Ising model on the rock-salt lattice, with J₁, J₂, J₂′ and J₄

The infinite rock-salt lattice consists of the integer points (x, y, z), of type A where x + y + z is even and B where it is odd, with metric R² = x² + y² + z². Each site has a spin σ = ±1, and H = Σ J σᵢσⱼ, counting each pair once, with couplings labelled by symmetry class.

class | R² | example | pairs per site
1 | 1 | (0,0,0) to (1,0,0), A–B | 3
2 | 2 | (0,0,0) to (1,1,0), A–A | 3
2′ | 2 | (1,0,0) to (0,1,0), B–B | 3
4 | 4 | (0,0,0) to (2,0,0), A–A | 3/2

Bound the ground-state energy per site, E₀, for (J₁, J₂, J₂′, J₄) = (3, 3, −1, 2), (−5, 1, 1, 2), (−10, 4, −2, 3) and (12, 8, −5, 1).

With spatial averages C = ⟨σᵢσⱼ⟩, the energy per site is E = 3J₁C₁ + 3J₂C₂ + 3J₂′C₂′ + (3/2)J₄C₄. An inequality that holds in every state of a small cluster can be averaged over all the cluster's symmetry images. That makes it a linear constraint on these moments in any configuration, periodic or not. Below, a, b, c, … are the values on a cluster's sites, in order, and brackets give the classes of their pairs. Each step adds a constraint that the last optimum violates, and minimizes E again. The steps were picked from a wider search, with the final certificate known.

For (3, 3, −1, 2), E = 9C₁ + 9C₂ − 3C₂′ + 3C₄. Term by term, E ≥ −24 at the moments (C₁, C₂, C₂′, C₄) = (−1, −1, 1, −1).
On the right triangle a (0,0,0), b (1,0,0), c (1,1,0) [ab, bc in class 1; ac in 2], ⟨(a+b+c)²⟩ = 3 + 4C₁ + 2C₂ ≥ 1, as the sum is odd, so L₁ = 1 + 2C₁ + C₂ ≥ 0. It was −2 at the last optimum; now linear programming gives E ≥ −15 at (0, −1, 1, −1).
On the equilateral triangle a (0,0,0), b (1,1,0), c (1,0,1) [all pairs in class 2], (a+b+c)² ≥ 1 gives L₂ = 1 + 3C₂ ≥ 0. It was −2; now E ≥ −12 at (−1/3, −1/3, 1, −1).
On (0,0,0), (1,0,0), (2,0,0) [ab, bc in 1; ac in 4], (a+b+c)² ≥ 1 gives L₃ = 1 + 2C₁ + C₄ ≥ 0. It was −2/3; now E ≥ −10 at (−1/3, −1/3, 1, −1/3).
On a (0,0,0), b (1,0,0), c (2,0,0), d (1,1,0), e (1,0,1) [ab, bc, bd, be in 1; ad, ae, cd, ce, de in 2; ac in 4], ⟨(a+b+c+d+e)²⟩ = 5 + 8C₁ + 10C₂ + 2C₄ ≥ 1, so L₄ = 2 + 4C₁ + 5C₂ + C₄ ≥ 0. It was −4/3; now E ≥ −39/5 at (0, −1/5, 1, −1).
On the centred square a (1,−1,0), b (0,0,0), c (1,0,0), d (2,0,0), e (1,1,0) [ac, bc, cd, ce in 1; ab, ad, be, de in 2; ae, bd in 4], ⟨(a+b+c+d+e)²⟩ = 5 + 8C₁ + 8C₂ + 4C₄ ≥ 1, so L₅ = 1 + 2C₁ + 2C₂ + C₄ ≥ 0. It was −2/5; now E ≥ −15/2 at (−1/2, 0, 1, 0).
On a (1,−1,0), b (0,0,0), c (1,0,0), d (2,0,0), e (1,1,0), f (1,0,1) [ac, bc, cd, ce, cf in 1; ab, ad, af, be, bf, de, df, ef in 2; ae, bd in 4], ⟨(a+b+2c+d+e+f)²⟩ = 9 + 20C₁ + 16C₂ + 4C₄ ≥ 1, so L₆ = 2 + 5C₁ + 4C₂ + C₄ ≥ 0. It was −1/2; now E ≥ −36/5 at (−1/5, −1/5, 1, −1/5).
On the centred octahedron a (1,0,−1), b (1,−1,0), c (0,0,0), d (1,0,0), e (2,0,0), f (1,1,0), g (1,0,1) [ad, bd, cd, de, df, dg in 1; ab, ac, ae, af, bc, be, bg, cf, cg, ef, eg, fg in 2; ag, bf, ce in 4], ⟨(a+b+c+d+e+f+g)²⟩ = 7 + 12C₁ + 24C₂ + 6C₄ ≥ 1, so L₇ = 1 + 2C₁ + 4C₂ + C₄ ≥ 0. It was −2/5; now E ≥ −7 at (−1/3, 0, 1, −1/3).
The certificate is E + 7 = (3/4)L₃ + L₆ + (5/4)L₇ + 3(1 − C₂′), in which no term is negative. From above, a search of periodic cells suggests σ = +1 only where 3x + 5y − z ≡ 0, 2, 4, 8 mod 12 (12-site cell). Per cell 24 of 36, 18 of 36, 0 of 36 and 12 of 18 pairs are antiparallel, which matches the optimum, so E₀ = −7.
Relative to the ordering energy (a uniformly random configuration’s energy minus this one’s), 7, the gap went 243%, 114%, 71%, 43%, 11%, 7.1%, 2.9%, 0, and dropping one constraint reopens it to 7.1% (L₆) or 2.9% (L₇). Dropping just L₃ costs nothing. For general couplings the multipliers are (6J₄ − 3J₂)/4 on L₃, J₁ − J₄ on L₆, (3J₂ + 4J₄ − 4J₁)/4 on L₇ and −3J₂′ on (1 − C₂′). Varying J₂′ alone, the proof holds for J₂′ ≤ 0. Above 0 the structure is beaten by σ = −1 only where x + 2y − z ≡ 0, 1 mod 4 (8-site cell), with moments (−1/3, 0, 0, −1/3).

For (−5, 1, 1, 2), E = −15C₁ + 3C₂ + 3C₂′ + 3C₄. With L₁ to L₇, E ≥ −22 at (1, −1/3, −1, −1).
On the sites of L₃, (a−b+c)² ≥ 1 gives L₈ = 1 − 2C₁ + C₄ ≥ 0. It was −2; now E ≥ −16 at (1, −1/3, −1, 1).
On (0,0,0), (1,0,0), (0,1,0) [ab, ac in 1; bc in 2′], (b+c−a)² ≥ 1 gives L₉ = 1 − 2C₁ + C₂′ ≥ 0. It was −2; now E ≥ −10 at (1, −1/3, 1, 1).
On the sites of L₁, (a−b+c)² ≥ 1 gives L₁₀ = 1 − 2C₁ + C₂ ≥ 0. It was −4/3; now E ≥ −8 at (1/3, −1/3, −1/3, −1/3).
On the sites of L₄, ⟨(a−b+c+d+e)²⟩ = 5 − 8C₁ + 10C₂ + 2C₄ ≥ 1, so L₁₁ = 2 − 4C₁ + 5C₂ + C₄ ≥ 0. It was −4/3; now E ≥ −15/2 at (1/2, 0, 0, 0).
On the sites of L₆, ⟨(a+b−2c+d+e+f)²⟩ = 9 − 20C₁ + 16C₂ + 4C₄ ≥ 1, so L₁₂ = 2 − 5C₁ + 4C₂ + C₄ ≥ 0. It was −1/2; now E ≥ −36/5 at (3/5, 1/5, 1/5, 1/5).
On the sites of L₇, ⟨(a+b+c−3d+e+f+g)²⟩ = 15 − 36C₁ + 24C₂ + 6C₄ ≥ 1, so L₁₃ = 7 − 18C₁ + 12C₂ + 3C₄ ≥ 0. It was −4/5; now E ≥ −7 at (2/3, 1/3, 1/3, 1/3).
The certificate is E + 7 = (9/4)L₈ + 3L₉ + (1/4)L₁₃. Take σ = −1 only where z ≡ 0, 1 mod 4 (8-site cell). Per cell 4 of 24, 8 of 24, 8 of 24 and 4 of 12 pairs are antiparallel, which matches the optimum, so E₀ = −7.
Relative to the ordering energy, 7, the gap went 214%, 129%, 43%, 14%, 7.1%, 2.9%, 0, and dropping one constraint reopens it to 57% (L₈), 71% (L₉) or 2.9% (L₁₃). For general couplings the multipliers are (3J₄ − 3J₁ − 6J₂ − 6J₂′)/4 on L₈, 3J₂′ on L₉, −3J₁ − 3J₂ − 6J₂′ − 3J₄ on L₁₀ and (J₁ + 2J₂ + 2J₂′ + J₄)/4 on L₁₃. Varying J₂′ alone, the proof holds for 1/2 ≤ J₂′ ≤ 1. Below 1/2 the structure is beaten by σ = +1 everywhere, with moments (1, 1, 1, 1).

For (−10, 4, −2, 3), E = −30C₁ + 12C₂ − 6C₂′ + (9/2)C₄. With L₁ to L₁₃, E ≥ −41/2 at (2/3, 1/3, 1, 1/3).
The certificate is E + 41/2 = (15/4)L₈ + 9L₁₀ + (1/4)L₁₃ + 6(1 − C₂′). Take σ = +1 only where 3x + 5y − z ≡ 0 mod 12 (12-site cell). Per cell 6 of 36, 12 of 36, 0 of 36 and 6 of 18 pairs are antiparallel, which matches the optimum, so E₀ = −41/2.
Relative to the ordering energy, 41/2, dropping one constraint reopens the gap to 24% (L₈), 15% (L₁₀) or 0.98% (L₁₃). As C₁ = 2/3 − (1/4)L₈ − L₁₀ + (1/12)L₁₃, any configuration within ε of E₀ has 2/3 − (1/9)ε ≤ C₁ ≤ 2/3 + (1/3)ε.

For (12, 8, −5, 1), E = 36C₁ + 24C₂ − 15C₂′ + (3/2)C₄. With L₁ to L₁₃, E ≥ −67/2 at (−1/3, −1/3, 1, 1).
On (0,0,0), (1,0,0), (1,1,1) [ab in 1; bc in 2′; ac in a further class 3, with R² = 3], (a+b−c)² ≥ 1 gives 1 + C₁ − C₂′ − C₃ ≥ 0. On a (0,0,0), b (1,0,0), c (1,1,0), d (1,0,1), e (0,1,1) [ab, bc, bd in 1; ac, ad, ae, cd, ce, de in 2; be in 3], ⟨(a+b+c+d+e)²⟩ = 5 + 6C₁ + 12C₂ + 2C₃ ≥ 1, so 2 + 3C₁ + 6C₂ + C₃ ≥ 0. Adding these two cancels C₃ and leaves L₁₄ = 3 + 4C₁ + 6C₂ − C₂′ ≥ 0. It was −4/3; now E ≥ −129/4 at (−1/2, 0, 1, 1/2).
On the sites of L₇, ⟨(a+b+c+3d+e+f+g)²⟩ = 15 + 36C₁ + 24C₂ + 6C₄ ≥ 1, so L₁₅ = 7 + 18C₁ + 12C₂ + 3C₄ ≥ 0. It was −1/2; now E ≥ −32 at (−1/2, 0, 1, 2/3).
The certificate is E + 32 = (45/4)L₁ + (9/8)L₁₄ + (1/2)L₁₅ + (111/8)(1 − C₂′). Take σ = +1 only at (0,0,0), (1,0,1), (0,0,2), with periods (2,0,0), (0,2,0), (1,1,2) (8-site cell). Per cell 18 of 24, 12 of 24, 0 of 24 and 2 of 12 pairs are antiparallel, which matches the optimum, so E₀ = −32.
Relative to the ordering energy, 32, the gap went 4.7%, 0.78%, 0, and dropping one constraint reopens it to 4.7% (L₁), 4.7% (L₁₄) or 0.78% (L₁₅). The simpler choice of σ = −1 only where x + 3y − z ≡ 0, 2 mod 6 (6-site cell) has moments (−1/3, −1/9, 1, 1/9), so the certificate's nonzero term is L₁ = 2/9, and it lies (45/4)·(2/9) = 5/2 above the lower bound.

The searches whose results were kept took 0.2 s, with candidate clusters and inequalities already listed.